Adding strictly correlated electrons to 8 sites of a simple cubic lattice

A finite lattice model has any number of electrons, at most two per site. The sites are A (0,1,0), B (0,0,1), C (0,1,1), D (1,1,1), E (5,0,0), F (6,0,0), G (7,0,0), H (6,1,0). The Coulomb pair energy 36/r is rounded to w = 36, 25, 18, 8, 7, 7, 6, 6, 6, 5, 5 at squared distances r² = 1, 2, 4, 18, 26, 27, 36, 37, 38, 50, 51. A pair on one site has w = 50. For 0 ≤ x ≤ 1 the mean occupations are ρ = A 0.8, B 0.6, C 0.7, D 0.6, E 0.4, F x, G x, H x. A plan is a mixture of configurations (lists of occupied sites) with these means, and V(x) is the least mean repulsion of any plan.

The pair energies are
   A  B  C  D  E  F  G  H
A 50 25 36 25  7  6  5  6
B    50 36 25  7  6  5  6
C       50 36  7  6  5  6
D          50  8  7  6  7
E             50 36 18 25
F                50 36 36
G                   50 25
H                      50

Lower bounds. For a potential u on the sites, let c be the least of repulsion minus summed u over the 6561 configurations. Averaging over a plan gives V(x) ≥ c + Σ u_i ρ_i(x), a line of slope u_F + u_G + u_H. Each u below is optimal at the stated x, and a configuration that attains c is in brackets.
1. At x = 0, u = (76, 68, 90, 69, 22, 19, 16, 19) has c = 118 − 256 = −138 (ABCE) and Σuρ = 214.8 + 54x, so V ≥ 76.8 + 54x.
2. At x = 1, u = (93, 85, 107, 88, 100, 126, 98, 104) has c = 345 − 713 = −368 (ABCEFGH) and Σuρ = 293.1 + 328x, so V ≥ −74.9 + 328x.
3. Lines 1 and 2 cross at x ≈ 0.55, where u = (81, 73, 95, 75, 58, 73, 59, 62) has c = 151 − 366 = −215 (ABCEG) and Σuρ = 243.3 + 194x, so V ≥ 28.3 + 194x.
4. Lines 1 and 3 cross at x ≈ 0.35, where u = (81, 73, 95, 75, 46, 50, 41, 50) has c = 151 − 336 = −185 (ABCEG) and Σuρ = 238.5 + 141x, so V ≥ 53.5 + 141x.
5. Lines 2 and 3 cross at x ≈ 0.77, where u = (87, 79, 101, 82, 68, 94, 77, 80) has c = 219 − 492 = −273 (ABCEGH) and Σuρ = 264.1 + 251x, so V ≥ −8.9 + 251x.
6. Lines 1 and 4 cross at x ≈ 0.27, where u = (76, 68, 90, 69, 34, 31, 28, 31) has c = 118 − 268 = −150 (ABCE) and Σuρ = 219.6 + 90x, so V ≥ 69.6 + 90x.
7. Lines 3 and 4 cross at x ≈ 0.48, where u = (81, 73, 95, 75, 51, 60, 46, 55) has c = 151 − 346 = −195 (ABCEG) and Σuρ = 240.5 + 161x, so V ≥ 45.5 + 161x.
8. Lines 3 and 5 cross at x ≈ 0.65, where u = (87, 79, 101, 81, 67, 82, 65, 68) has c = 219 − 467 = −248 (ABCEGH) and Σuρ = 263.1 + 215x, so V ≥ 15.1 + 215x.
9. Lines 2 and 5 cross at x ≈ 0.86, where u = (87, 79, 101, 82, 87, 113, 85, 91) has c = 241 − 552 = −311 (ABCEFG) and Σuρ = 271.7 + 289x, so V ≥ −39.3 + 289x.
10. Lines 4 and 6 cross at x ≈ 0.32, where u = (81, 73, 95, 74, 45, 42, 33, 42) has c = 151 − 327 = −176 (ABCEG) and Σuρ = 237.5 + 117x, so V ≥ 61.5 + 117x.
11. Lines 3 and 7 cross at x ≈ 0.52, where u = (81, 73, 95, 75, 51, 66, 52, 55) has c = 151 − 352 = −201 (ABCEG) and Σuρ = 240.5 + 173x, so V ≥ 39.5 + 173x.
12. Lines 3 and 8 cross at x ≈ 0.63, where u = (81, 73, 95, 75, 61, 76, 59, 62) has c = 151 − 369 = −218 (ABCEG) and Σuρ = 244.5 + 197x, so V ≥ 26.5 + 197x.
13. Lines 2 and 9 cross at x ≈ 0.91, where u = (87, 79, 101, 82, 94, 120, 92, 98) has c = 241 − 573 = −332 (ABCEFG) and Σuρ = 274.5 + 310x, so V ≥ −57.5 + 310x.

Upper bounds. At both ends, and wherever the highest line changes, a plan attains it:
x = 0: 0.5 ABD + 0.2 CCE + 0.1 ABCE + 0.1 ACD + 0.1 ACE costs 0.5·75 + 0.2·64 + 0.1·118 + 0.1·97 + 0.1·50 = 76.8.
Lines 1 and 6, x = 7.2/36 = 0.2: 0.2 ABDG + 0.2 CCE + 0.1 ABCF + 0.1 ABDE + 0.1 ABDF + 0.1 ABDH + 0.1 ACDH + 0.1 ACE costs 0.2·91 + 0.2·64 + 0.1·115 + 0.1·97 + 0.1·94 + 0.1·94 + 0.1·116 + 0.1·50 = 87.6.
Lines 6 and 10, x = 8.1/27 = 0.3: 0.2 ABDF + 0.2 ABDH + 0.2 CCEG + 0.1 ABCF + 0.1 ABDE + 0.1 ACDH + 0.1 ACEG costs 0.2·94 + 0.2·94 + 0.2·92 + 0.1·115 + 0.1·97 + 0.1·116 + 0.1·78 = 96.6.
Lines 10 and 4, x = 8/24 = 1/3: 1/3 ABDF + 1/6 ABDH + 2/15 CCEG + 0.1 ABCEG + 0.1 ACDH + 0.1 ACEG + 1/15 CCEH costs (1/3)·94 + (1/6)·94 + (2/15)·92 + 0.1·151 + 0.1·116 + 0.1·78 + (1/15)·101 = 100.5.
Lines 4 and 7, x = 8/20 = 0.4: 0.3 ABDF + 0.2 ABDGH + 0.2 CCEH + 0.1 ABCEG + 0.1 ACDF + 0.1 ACEG costs 0.3·94 + 0.2·135 + 0.2·101 + 0.1·151 + 0.1·116 + 0.1·78 = 109.9.
Lines 7 and 11, x = 6/12 = 0.5: 0.2 ABDFH + 0.2 CCFH + 0.1 ABCEG + 0.1 ABDEG + 0.1 ABDF + 0.1 ABDGH + 0.1 ACDEG + 0.1 ACEG costs 0.2·149 + 0.2·110 + 0.1·151 + 0.1·131 + 0.1·94 + 0.1·135 + 0.1·153 + 0.1·78 = 126.
Lines 11 and 3, x = 11.2/21 = 8/15: 4/15 ABDFH + 0.2 CCFH + 1/6 ABDEG + 0.1 ACDEG + 0.1 ACEG + 1/15 ABCFG + 1/15 ABDGH + 1/30 ABCEG costs (4/15)·149 + 0.2·110 + (1/6)·131 + 0.1·153 + 0.1·78 + (1/15)·166 + (1/15)·135 + (1/30)·151 = 3953/30.
Lines 3 and 12, x = 1.8/3 = 0.6: 0.3 ABDFH + 0.2 ABDEG + 0.1 ABCFG + 0.1 ACDFG + 0.1 ACEGH + 0.1 CCEGH + 0.1 CCFH costs 0.3·149 + 0.2·131 + 0.1·166 + 0.1·168 + 0.1·140 + 0.1·154 + 0.1·110 = 144.7.
Lines 12 and 8, x = 11.4/18 = 19/30: 1/3 ABDFH + 0.2 CCEGH + 0.1 ABCFG + 0.1 ABDEG + 0.1 ACDFG + 0.1 ACEGH + 1/30 ABDFF + 1/30 ABDFG costs (1/3)·149 + 0.2·154 + 0.1·166 + 0.1·131 + 0.1·168 + 0.1·140 + (1/30)·163 + (1/30)·146 = 2269/15.
Lines 8 and 5, x = 24/36 = 2/3: 4/15 ABDFH + 0.2 CCEGH + 1/6 ABDFG + 0.1 ABCEGH + 0.1 ACDFG + 0.1 ACEGH + 1/15 ABDFF costs (4/15)·149 + 0.2·154 + (1/6)·146 + 0.1·219 + 0.1·168 + 0.1·140 + (1/15)·163 = 4753/30.
Lines 5 and 9, x = 30.4/38 = 0.8: 0.3 ABDFGH + 0.2 ABDFF + 0.2 CCEGH + 0.1 ABCEGH + 0.1 ACDFGH + 0.1 ACEGH costs 0.3·226 + 0.2·163 + 0.2·154 + 0.1·219 + 0.1·248 + 0.1·140 = 191.9.
Lines 9 and 13, x = 18.2/21 = 13/15: 11/30 ABDFGH + 2/15 ABDEGH + 2/15 CCFFH + 0.1 ABCEGH + 0.1 ACDFGH + 0.1 ACEFG + 1/30 CCEFG + 1/30 CCEGH costs (11/30)·226 + (2/15)·200 + (2/15)·208 + 0.1·219 + 0.1·248 + 0.1·162 + (1/30)·176 + (1/30)·154 = 1267/6.
Lines 13 and 2, x = 17.4/18 = 29/30: 7/15 ABDFGH + 0.2 CCEFGH + 0.1 ACDFGH + 0.1 ACEFGH + 1/15 ABCEGH + 1/30 ABCFFH + 1/30 ABDEFG costs (7/15)·226 + 0.2·274 + 0.1·248 + 0.1·260 + (1/15)·219 + (1/30)·273 + (1/30)·222 = 1453/6.
x = 1: 0.5 ABDFGH + 0.2 CCEFGH + 0.1 ABCEFGH + 0.1 ACDFGH + 0.1 ACEFGH costs 0.5·226 + 0.2·274 + 0.1·345 + 0.1·248 + 0.1·260 = 253.1.
Mixing neighbouring plans attains it in between, so V is exact throughout. Its greatest sag below its end-to-end chord is 39.06, and relative to that the largest gap was 74% with 2 lines, 18% with 3, 17% with 4, 6.3% with 5, 5.6% with 6 to 8 and 2.5% with 9 to 12.

At a kink two potentials are optimal, so their difference stops a combination of counts n from fluctuating:
x | slope | in every optimal plan
0.2 | 54 → 90 | n(EFGH) = 1
0.3 | 90 → 117 | 11n(EFH) + 5n(ABCDG) = 26
1/3 | 117 → 141 | 8n(FGH) + n(DE) = 9
0.4 | 141 → 161 | 2n(F) + n(EGH) = 2
0.5 | 161 → 173 | n(FG) = 1
8/15 | 173 → 194 | n(EFGH) = 2
0.6 | 194 → 197 | n(EF) = 1
19/30 | 197 → 215 | n(ABCDEFGH) = 5
2/3 | 215 → 251 | 12n(FGH) + n(DE) = 25
0.8 | 251 → 289 | 19n(EF) + 11n(H) + 8n(G) = 38, and also n(EFG) = 2
13/15 | 289 → 310 | n(EFGH) = 3
29/30 | 310 → 328 | n(ABCDEFGH) = 6
For any bias b between 251 and 289, V(x) − bx is least at x = 0.8. Of the slope's overall rise of 274, the kinks where the total number is sharp carry 27 at x = 0.3 (four electrons), 18 at x = 19/30 (five electrons) and 18 at x = 29/30 (six electrons).